A sum of squares for a compass model in a field on an infinite chain with second-neighbour bonds

Each site has a spin ½ with Pauli matrices X, Y, Z, and a string is a product of these. H is the sum of h over all shifts of the site numbers. Enclose the ground-state energy per site, e₀, for
  (a) h = −3X₁X₂ − 3Z₁Z₃ − X₁ − Z₁
  (b) h = 4Z₁Z₂ + 2X₁X₃ − 2X₁ − Z₁

Bounds are rounded outwards (lower ones down, upper ones up). Unless stated otherwise, percentages come from the rounded numbers as printed.

(a) Giving each term its own lowest eigenvalue, e₀ ≥ −8. The aim is to write the energy as a constant plus squares A†A, whose means cannot be negative. H is unchanged by shifts. Average the ground state over them, and write ≃ between operators that then have equal means. In A†A, two strings with real coefficients leave a cross term only if they commute, and a relative factor i reverses that. Take
  A₁ = 6 − 3X₁X₂ − 3Z₂Z₄ − 2X₂ − 2Z₂
    A₁² = 62 − 36X₁X₂ − 36Z₂Z₄ − 24X₂ − 24Z₂ + 12X₁ + 12Z₄ ≃ 62 − 36X₁X₂ − 36Z₁Z₃ − 12X₁ − 12Z₁
Let W = A₁², and compare it with the energy term by term:
operator | coefficient in W | in 12h
X₁X₂ | −36 | −36
Z₁Z₃ | −36 | −36
X₁ | −12 | −12
Z₁ | −12 | −12
1 | 62 | 0
So 12h ≃ W − 62. As ⟨W⟩ ≥ 0, e₀ ≥ −31/6 ≥ −5.1667.

For an upper bound, take the state (unnormalized, with Z = 1 on ↑), repeated every two sites:
  6|↑↑⟩ + 2|↑↓⟩ + 2|↓↑⟩ + |↓↓⟩ on sites 2 and 3, with ⟨X₂⟩ = ⟨X₃⟩ = 28/45, ⟨Z₂⟩ = ⟨Z₃⟩ = 7/9, ⟨X₂X₃⟩ = 4/9
A term's mean is the product of its parts' means in the blocks. The terms of h and of its shift by 1 give e₀ ≤ [−3·(28/45)·(28/45) − 3·(7/9)·(7/9) − 28/45 − 7/9 − 3·(4/9) − 3·(7/9)·(7/9) − 28/45 − 7/9]/2 = −1004/225 ≤ −4.4622.

Hence −5.1667 ≤ e₀ ≤ −4.4622, a gap of 16% of the trial energy's depth below the spectrum's mean (at 0). A ring of 12 sites gives −4.678 (uncertified).

(b) Term by term, e₀ ≥ −9. Average as before. Take
  A₁ = 2 + 3X₁X₃ − 3X₁ − 2X₃ + iY₁Z₂ + iY₁X₃ − 3iY₁Z₂X₃
    A₁†A₁ = 37 + 24X₁X₃ − 24X₁ − 32X₃ − 24Z₁Z₂X₃ − 6Z₁ + 24Z₁Z₂ + 6Z₁X₃ + 2Z₂X₃ − 6Z₂ ≃ 37 + 24X₁X₃ − 56X₁ − 24Z₁Z₂X₃ − 12Z₁ + 24Z₁Z₂ + 6Z₁X₃ + 2Z₁X₂
  A₂ = 2 + 9Z₂Z₃ − Z₂ + X₄ − 2iZ₂Y₃ + 4iX₁Z₂Y₃ + 7Z₂Z₄
    A₂†A₂ = 156 + 36Z₂Z₃ − 4Z₂ + 4X₄ + 28Z₂Z₄ − 18Z₃ + 18Z₂Z₃X₄ − 36X₃ + 72X₁X₃ + 126Z₃Z₄ − 2Z₂X₄ − 14Z₄ − 16X₁ ≃ 156 + 162Z₁Z₂ − 36Z₁ − 48X₁ + 28Z₁Z₃ + 18Z₁Z₂X₃ + 72X₁X₃ − 2Z₁X₃
Let W = 3A₁†A₁ + 4A₂†A₂:
operator | in W | in 180h
Z₁Z₂ | 3·24 + 4·162 = 720 | 720
X₁X₃ | 3·24 + 4·72 = 360 | 360
X₁ | 3·(−56) + 4·(−48) = −360 | −360
Z₁ | 3·(−12) + 4·(−36) = −180 | −180
Z₁Z₂X₃ | 3·(−24) + 4·18 = 0 | 0
Z₁X₃ | 3·6 + 4·(−2) = 10 | 0
Z₁X₂ | 3·2 = 6 | 0
Z₁Z₃ | 4·28 = 112 | 0
1 | 3·37 + 4·156 = 735 | 0
So 180h ≃ W − 735 − 10Z₁X₃ − 6Z₁X₂ − 112Z₁Z₃. As ⟨W⟩ ≥ 0 and no string's mean exceeds 1 in size, e₀ ≥ (−735 − 10 − 6 − 112)/180 = −863/180 ≥ −4.7945.

For an upper bound, start from the uniform mixture with Z₁Z₂ = Z₂Z₃ = −1, repeated every two sites. With c = cos θ and s = sin θ, U = exp(iθG/2) has U†PU = cP + i·sPG if P anticommutes with G. Apply U, with all its repeats, in turn for
  G = Z₁Y₂, c₁ = 40/41, s₁ = 9/41
  G = Z₂Y₃, c₂ = 40/41, s₂ = 9/41
Only products of the fixed strings have nonzero means in the starting state, so ⟨Z₁Z₂⟩ = ⟨Z₂Z₃⟩ = −c₁c₂ = −1600/1681, ⟨X₁X₃⟩ = c₁²s₂² = 129600/2825761, ⟨X₁⟩ = c₁s₂ = 360/1681, ⟨Z₁⟩ = ⟨Z₂⟩ = 0, ⟨X₂X₄⟩ = s₁²c₂² = 129600/2825761, ⟨X₂⟩ = s₁c₂ = 360/1681. The terms of h and of its shift by 1 give e₀ ≤ [4·(−1600/1681) + 2·(129600/2825761) − 2·(360/1681) + 4·(−1600/1681) + 2·(129600/2825761) − 2·(360/1681)]/2 ≤ −4.1438.

Hence −4.7945 ≤ e₀ ≤ −4.1438, a gap of 16% of the trial energy's depth below the spectrum's mean (at 0). A ring of 12 sites gives −4.292. Of the unrounded lower bound's slack in that ring, in shares rounded to add up, the squares in turn hold 23%, 53%, and the leftover terms 24%.